The Hartree–Fock weight in triplet BC⁺, from energy moments

BC⁺ has a bond of 1.52 Å, with z pointing from B to C. Ĥ is the Coulomb Hamiltonian of 6 electrons (4 more are frozen) in 8 orbitals: 3σ² 4σ² 1π² of Hartree–Fock (ROHF) in cc-pVTZ, and the 4 virtual combinations closest to the STO-3G space. Its rounded integrals define a finite-basis problem, not the continuum one. Energies are in mEh, with totals counted from E(ROHF) = −61.916 Eh. The spin-averaged Fock levels are 3σ −1190 (62% on C), 4σ −751 (52% on C), 1π −495 (72% on C), 5σ −341 (61% on B), 2π −101 (72% on B) and 6σ 362 (53% on B). Percentages are uncertified weights of orbitals on atoms and, below, of vectors in excitations i → a of the ROHF determinant (only the largest are listed).

ψ is the lowest of 384 ³A₂ states (in C₂v), with energy E₀. Bound w = |⟨Φ|ψ⟩|², for the ROHF determinant Φ, from its Lanczos coefficients a_k (diagonal) and b_k, which encode its energy moments, and a sharp floor under the second level. Bounds are rounded outwards. Widths are taken from the printed bounds; other table entries, intermediate steps and diagnostics use unrounded values.

As exceptions, (V/D)², the share of the variance and the share of the slack come from the printed numbers.

The second ³A₂ level (87% 4σ → 5σ), rounded down, is β = −52. A verified Cholesky factorization of Ĥ − β plus a rank-one term proves that only ψ lies below it (this step needs the whole matrix, and is not timed below). So w is Φ's whole weight below −52. These are the heaviest excitations in ψ, each with the norm V and mean energy D of its part of ĤΦ, and the first-order weight (V/D)² (all uncertified):
excitation | coupling V | energy D | (V/D)² | weight in ψ
4σ² → 5σ² | 144 | 303 | 0.23 | 0.12
4σ → 5σ | 16 | 37 | 0.19 | 0.044
4σ 1π → 5σ 2π | 174 | 652 | 0.071 | 0.039
3σ → 5σ | 1 | 518 | 3.7×10⁻⁶ | 0.011
3σ 4σ → 1π 2π | 93 | 807 | 0.013 | 0.0088

Their V² make up 51% of the variance, b₁² = 342.37². As the mean a₁ = 0 lies above β = −52, two moments allow w = 0. Next, a₂ = 1161.96, so the Ritz values are 580.98 ∓ √(580.98² + 342.37²) = −93.38 and 1255.34. As E₀ is below the first, averaging (Ĥ − 1255.34)² in Φ gives w ≤ (342.37² + 1255.34²)/1348.72² ≈ 0.931 (Gauss). For the other side, the pivots of the Lanczos matrix minus β start from d₁ = 52, with d₂ = 1161.96 + 52 − 342.37²/52 = −1040.2. Closing the chain with a* = β + b₂²/d₂ = −52 + 829.76²/(−1040.2) = −713.9 makes β an eigenvalue, with the levels −1042.9, −52 and 1543 (Gauss–Radau) and the lowest eigenvector (1, −3.0460, 7.6813). No spectrum with these moments has less weight below β (Chebyshev–Markov–Stieltjes), so w ≥ 1/(1 + 3.0460² + 7.6813²) ≈ 0.014.

Repeating this for 10 steps (1 ms to find a_k and b_k), the lowest levels also enclose E₀ (Lehmann, Ritz). The last column uses the uncertified w = 0.7368:
k | a_k | b_k | d_k | a* | E₀ ≥ | E₀ ≤ | w ≥ | w ≤ | width/(1 − w)
1 | 0 | 342 | 52 | 2202 | none | 0 | 0 | 1 | 3.8
2 | 1162 | 830 | −1040 | −714 | −1042.9 | −93.3 | 0.014 | 0.931 | 3.5
3 | 2066 | 1219 | 2780 | 483 | −339.0 | −121.0 | 0.124 | 0.875 | 2.9
4 | 2936 | 1503 | 2454 | 869 | −208.1 | −131.4 | 0.320 | 0.843 | 2.0
5 | 2624 | 1212 | 1754 | 786 | −168.1 | −137.3 | 0.507 | 0.817 | 1.2
6 | 1942 | 1055 | 1156 | 911 | −156.7 | −141.1 | 0.600 | 0.794 | 0.74
7 | 2227 | 956 | 1316 | 643 | −150.3 | −143.3 | 0.670 | 0.775 | 0.40
8 | 1981 | 963 | 1338 | 641 | −147.3 | −144.2 | 0.714 | 0.767 | 0.20
9 | 1771 | 1251 | 1130 | 1333 | −146.4 | −144.6 | 0.728 | 0.762 | 0.13
10 | 2138 | 1031 | 805 | 1268 | −146.12 | −145.12 | 0.733 | 0.755 | 0.084

At k = 3, 82% of the slack is in the lower bound, whose spectrum puts 0.80 at −52. The true second level has no weight, and the heaviest excited levels have 0.050 at −51 (79% 4σ → 5σ), 0.045 at 166 (36% 4σ² → 5σ²) and 0.036 at 657 (21% 3σ 4σ → 1π 2π), uncertified. Lowering β to −99 or −127 would leave w ≥ 0.004 or 0. Knowing E₀ = −145.94 would give Gordon's w ≤ 1/(1 + (145.94/342.37)²) ≈ 0.847, and then [0.380, 0.801] at k = 2, [0.598, 0.781] at k = 3 and [0.670, 0.766] at k = 4.

Varying B–C, with new orbitals each time:
B–C | b₁ | a₂ | b₂ | β | w ≥ (Cantelli) | w at k = 2 | w later | heaviest excitation
1.30 Å | 350 | 1461 | 941 | −61 | none | [0.001, 0.951] | [0.6248, 0.6281] at k = 16 | 15% 4σ → 5σ
1.52 Å | 342 | 1162 | 830 | −52 | none | [0.014, 0.931] | [0.7362, 0.7396] at k = 13 | 12% 4σ² → 5σ²
1.80 Å | 279 | 871 | 625 | −18 | none | [0.073, 0.922] | [0.7405, 0.7437] at k = 12 | 7.2% 4σ² → 5σ²
2.10 Å | 244 | 735 | 415 | 16 | 0.004 | [0.283, 0.917] | [0.8192, 0.8230] at k = 11 | 3.6% 4σ² → 5σ²
2.40 Å | 233 | 682 | 303 | 45 | 0.036 | [0.527, 0.914] | [0.8774, 0.8821] at k = 8 | 3.4% 4σ² → 2π²

So w rises at each step from 1.30 Å to 2.40 Å.